A sum of squares for a Heisenberg magnet on a graph of nine sites and nine bonds

Site i has spin sᵢ and spin vector Sᵢ (ħ = 1). Enclose the lowest eigenvalue E₀ of
  H = 3S₁·S₂ + 4S₂·S₃ + 2S₃·S₄ + 2S₃·S₅ + 2S₄·S₅ + 4S₄·S₆ + 4S₅·S₇ + 3S₆·S₈ + 3S₇·S₉, with all spins 1/2

Bounds are rounded outwards (lower ones down, upper ones up). Percentages come from the rounded numbers as printed.

The aim is to write the energy as a constant plus squares A†A, whose means cannot be negative. Write [i j] for 4Sᵢ·Sⱼ. For spins ½, [i j]² = 3 − 2[i j] and [i j][j k] + [j k][i j] = 2[i k]. H is unchanged by the site permutations (1 8 9)(2 6 7)(3 4 5) and (1 8)(2 6)(3 4). Average the ground state over the group that these generate, and write ≃ between operators that then have equal means. Let K = 4H ≃ 9[1 2] + 12[2 3] + 6[3 4], and take
  A₁ = [2 3] + [2 4] + [2 5] − [4 5]
    A₁² = 12 − 2[2 3] + 2[3 4] + 2[3 5] − 2[2 3][4 5] − 4[2 4] − 4[2 5] ≃ 12 − 2[2 3] + 4[3 4] − 2[2 3][4 5] − 8[2 4]
  A₂ = 11 + [3 4] + 2[3 5] + 2[4 5] + 3[5 7]
    A₂² = 175 + 28[3 4] + 40[3 5] + 40[4 5] + 48[5 7] + 6[3 4][5 7] + 12[3 7] + 12[4 7] ≃ 175 + 108[3 4] + 48[2 3] + 6[2 3][4 5] + 24[2 4]
  A₃ = 4 + [5 7] + [7 9]
    A₃² = 22 + 6[5 7] + 6[7 9] + 2[5 9] ≃ 22 + 6[2 3] + 6[1 2] + 2[1 3]
Let W = 3A₁² + A₂² + 30A₃², and compare it with the energy term by term:
operator | coefficient in W | in 20K
[1 2] | 30·6 = 180 | 180
[2 3] | 3·(−2) + 48 + 30·6 = 222 | 240
[3 4] | 3·4 + 108 = 120 | 120
[2 3][4 5] | 3·(−2) + 6 = 0 | 0
[2 4] | 3·(−8) + 24 = 0 | 0
[1 3] | 30·2 = 60 | 0
1 | 3·12 + 175 + 30·22 = 871 | 0
So 20K ≃ W − 871 + 18[2 3] − 60[1 3]. As ⟨W⟩ ≥ 0 and each bracket is −3 or 1, 4E₀ ≥ (−871 − 54 − 60)/20 = −197/4 = −49.25.

For an upper bound, take 2a + 2b + c + d, where a = (1,2)(3,4)(5,7)(6,8), b = (1,8)(2,3)(4,6)(5,7), c = (1,2)(3,8)(4,6)(7,9), d = (1,4)(2,3)(6,8)(7,9) are products of singlets (↑↓ − ↓↑)/√2, with the free spin up. Between two of them, Sᵢ·Sⱼ is −3/4 or 3/4 times the overlap if their bonds link i to j in an odd or even number of steps, and otherwise 0. So
  ⟨a|H|a⟩ = (3/4)(−3 − 2 − 4 − 3) = −9
  ⟨a|b⟩ = 1/4, ⟨a|H|b⟩ = (3/16)(−3 − 4 − 2 − 4 − 4 − 3) = −15/4
  ⟨a|c⟩ = 1/4, ⟨a|H|c⟩ = (3/16)(−3 − 2 − 4 − 4 − 3 − 3) = −57/16
  ⟨a|d⟩ = 1/4, ⟨a|H|d⟩ = (3/16)(−3 − 4 − 2 − 4 − 3 − 3) = −57/16
  ⟨b|H|b⟩ = (3/4)(−4 − 4 − 4) = −9
  ⟨b|c⟩ = 1/4, ⟨b|H|c⟩ = (3/16)(−3 − 4 − 4 − 4 − 3) = −27/8
  ⟨b|d⟩ = 1/4, ⟨b|H|d⟩ = (3/16)(−4 − 4 − 4 − 3 − 3) = −27/8
  ⟨c|H|c⟩ = (3/4)(−3 − 4 − 3) = −15/2
  ⟨c|d⟩ = 1/4, ⟨c|H|d⟩ = (3/16)(−3 − 4 − 2 − 4 − 3 − 3) = −57/16
  ⟨d|H|d⟩ = (3/4)(−4 − 3 − 3) = −15/2
and ⟨H⟩ = [4·(−9) + 8·(−15/4) + 4·(−57/16) + 4·(−57/16) + 4·(−9) + 4·(−27/8) + 4·(−27/8) − 15/2 + 2·(−57/16) − 15/2]/[4 + 8·(1/4) + 4·(1/4) + 4·(1/4) + 4 + 4·(1/4) + 4·(1/4) + 1 + 2·(1/4) + 1] = −479/44 ≤ −10.8863.

Hence −12.3125 ≤ E₀ ≤ −10.8863, a gap of 13% of the trial energy's depth below the spectrum's mean (at 0). Numerically (uncertified) E₀ ≈ −11.3704, so the lower bound has 66% of the slack.